Diffusion coefficient of a generalized exclusion process with up to 3 particles a site

Each site of an infinite chain holds 0 to 3 particles. Strings of adjacent sites change at these rates:
10 ⇌ 01: 1 both ways
11 ⇌ 02: 3 both ways
12 ⇌ 03: 1/2 forward, 1 back
20 ⇌ 11: 3 both ways
21 ⇌ 12: 1 both ways
22 ⇌ 13: 3/2 forward, 3 back
30 ⇌ 21: 1 forward, 1/2 back
31 ⇌ 22: 3 forward, 3/2 back
32 ⇌ 23: 1 both ways
In equilibrium the sites are independent, and 0, 1, 2, 3 have probabilities 2/7, 2/7, 2/7, 1/7. Particles are conserved, so there is no gap: if nothing else is conserved, hydrodynamics predicts that a wave of small wave number k relaxes at the rate Dk². Bound the Green–Kubo coefficient D.

Bounds are rounded outwards (lower ones down, upper ones up). Percentages come from the printed bounds, and the one after “at least” is rounded down.

The density is 9/7, and the particle number's variance per site is χ = 52/49. By the Varadhan–Spohn formula, Dχ is the infimum of ΣPc(d + δG)². The sum is over the forward moves, of probability P, rate c and particle displacement d, and δG is the change in any weighted count G of local patterns. G = 0 gives Dχ ≤ (4/49) + (4/49)(3) + (4/49)(1/2) + (4/49)(3) + (4/49) + (4/49)(3/2) + (2/49) + (2/49)(3) + (2/49) = 50/49, so D ≤ 25/26.

Upper bounds. Let N count a pattern, with * for any site. Scaling one count optimally removes b²/A, where b = ΣPc·d·δG and A = ΣPc·δG². For G = N(13) − N(31), the flux Pc splits by (d, δG) as (1, −2): 12/2401, (1, −1): 304/2401, (1, 0): 1558/2401, (1, 1): 572/2401, (1, 2): 4/2401. The distinct gains from a pattern of up to 2 sites that contains no 0, alone or less its mirror image:
G | b | A | D ≤
N(12) | −18/343 | 982/2401 | 0.9552
N(13) | 18/343 | 730/2401 | 0.9531
N(23) | 6/343 | 362/2401 | 0.9597
N(12) − N(21) | −36/343 | 1508/2401 | 0.9451
N(13) − N(31) | 36/343 | 940/2401 | 0.9351
N(23) − N(32) | 12/343 | 108/343 | 0.9579
Together, N(13) − N(31), N(23) − N(32) and N(12) − N(21) have A = [[940,−548,−580], [−548,756,444], [−580,444,1508]]/2401 and b = (36/343, 12/343, −36/343). The weights −A⁻¹b = (−0.512, −0.562, 0.136) remove b·A⁻¹b, and give D ≤ 0.8790.

Lower bounds. Take other reversible rates a, of either sign, on the same moves, such that forward minus backward rates in a window equal h(window less its last site) − h(window less its first). Then ΣPa·δG = 0 for every G, and Cauchy–Schwarz gives Dχ ≥ (ΣPad)²/Σ(Pa²/c).
With each rule padded to 2 sites, take a = 4 for 10→01, 7 for 11→02, 4 for 12→03, 7 for 20→11, 7 for 21→12, 2 for 22→13, 8 for 30→21, 4 for 31→22, 1 for 32→23. Then h = 4[1] + 7[2] + 8[3], where brackets test a pattern. So Dχ ≥ (150/49)²/(670/49), and D ≥ 0.6458.

Optimizing over all patterns, or all such rates, within a window:
sites | independent choices of a | D ≥ | D ≤ | seconds
2 | 3 | 0.6458 | 0.8790 | <0.01
3 | 3 | 0.6458 | 0.8688 | 0.05
4 | 24 | 0.8483 | 0.8673 | 1
5 | 78 | 0.8549 | – | 1

So 0.8549 ≤ D ≤ 0.8673, a width of 1.4% of the upper bound. The uncorrelated estimate G = 0 is too high by at least 10%. With the same rates at other densities (a on 4 sites, G on 3):
density | bound from G = 0 | D ≥ | D ≤
201/1639 | 1.120 | 1.112 | 1.113
33/79 | 1.105 | 1.064 | 1.069
123/53 | 1.010 | 0.9360 | 0.9457
2529/911 | 1.089 | 1.073 | 1.075